Ground-state energy of a 4:1:2 mixture of parallel dipoles with Z = 1, 3 and 6 in 2 dimensions

Classical parallel dipoles of the species P, Q and R, with moments Z = 1, 3 and 6, fill a plane in the proportions 4:1:2. The pair energy is Z_i Z_j/r³. The dipoles are normal to the plane, and there is one per unit area on average. Bound E₀, the infimum of the energy per formula unit P₄QR₂ over all periodic arrangements, with any cell.

Bounds are rounded outwards (lower ones down, upper ones up). Gaps and other differences come from the printed bounds.

Write 1/r³ = (2/√π) ∫ √τ exp(−τr²) dτ. Each Gaussian is nonnegative and so is its transform, so it contributes at least the larger of 0 and ½[(361/7)π/τ − 85], from the mean density and ΣZ² = 85. They cross at τ = (361/595)π. Integrating gives Onsager's smearing bound, E₀ ≥ (4π/3) × 85 × (361/595)^(3/2) ≥ 168.2.

A crystal with the energy ε per particle at density 1 has ερ^(3/2) at density ρ. Coexisting crystals at equal pressure then have the mean energy ⟨ε^(2/5)⟩^(5/2), so the table gives ε^(2/5). It has the pure crystals and the best compounds tried (overall or for this composition), whose free parameters are tuned within a range.
formula | structure type | if unmixed | change | value, at most
P | triangular | – | – | 1.816362
Q | triangular | – | – | 4.374208
R | triangular | – | – | 7.615937
PR | checkerboard | 4.716150 | −0.049 | 4.667348
PR | alternating rows (b/a = 1.3) | 4.716150 | −0.029 | 4.687239
PR₂ | double rows (b/a = 3.74) | 5.682745 | −0.033 | 5.649521
PR₂ | snub square | 5.682745 | −0.031 | 5.651280
P₂R | double rows (b/a = 2.54) | 3.749554 | −0.055 | 3.694298
P₂R | centred honeycomb | 3.749554 | −0.046 | 3.703665
P₄R | squares in squares | 2.976277 | −0.046 | 2.930736
The lowest combination with the right composition is Q + 2 P₂R, with E ≤ 195.932. Here P₂R is c2mm with a = 1.517 and b/a = 2.542, P at (0, 0.29), R at (0, 0).

More generally, replace each pair energy by a smooth h_ij(r) that is no larger. If the matrix of Fourier transforms ĥ_ij(k) is positive semidefinite, the sum of h over all pairs and self-pairs is a sum of squares over k, so keeping k = 0 alone gives E₀ ≥ [Σ n_i n_j ĥ_ij(0)/7 − Σ n_i h_ii(0)]/2, where n = 4, 1, 2. A semidefinite program takes h_ij as a Gaussian-smoothed pair energy plus a polynomial in r² times a Gaussian, and interval arithmetic verifies it. Its dual is the relaxed optimum, a set of neighbour shells (uncertified, and counted only above 0.02 neighbours) that no crystal need have. The table has the nearest shell of the pairs with R. Gaps are relative to the size of the upper bound.
method | R around P | R around Q | R around R | lower bound | gap | seconds (per Gaussian width)
Gaussians | – | – | – | 168.2 | 14% | –
degree 3 | 3.13 at 1.14 | 5.15 at 1.39 | – | 194.34 | 0.81% | 1.4
degree 7 | 3.01 at 1.12 | 2.1 at 1.33 | 1.45 at 1.56 | 195.575 | 0.18% | 2.4
degree 15 | 2.83 at 1.11 | 3.12 at 1.33 | 0.82 at 1.52 | 195.676 | 0.13% | 4.5
degree 25 | 2.82 at 1.11 | 3.12 at 1.33 | 0.82 at 1.52 | 195.678 | 0.13% | 11
So 195.678 ≤ E₀ ≤ 195.932. For comparison, Q has 6 Q around Q at 1.15; P₂R has 2 P around P at 0.82, 3 R around P at 1.11–1.12 and 2 R around R at 1.52.

Do the species mix? For one species with Z = 1 at density 1, the same method proves an energy ε of at least 4.4463725 per particle. By scaling, a fully separated state, whatever its crystals, has E ≥ 7[Σ n (Z²ε)^(2/5)/7]^(5/2) ≥ 202.108, and the pure crystals above give E ≤ 202.109. The combination above is lower, so mixing saves between 6.176 and 6.431 per formula unit.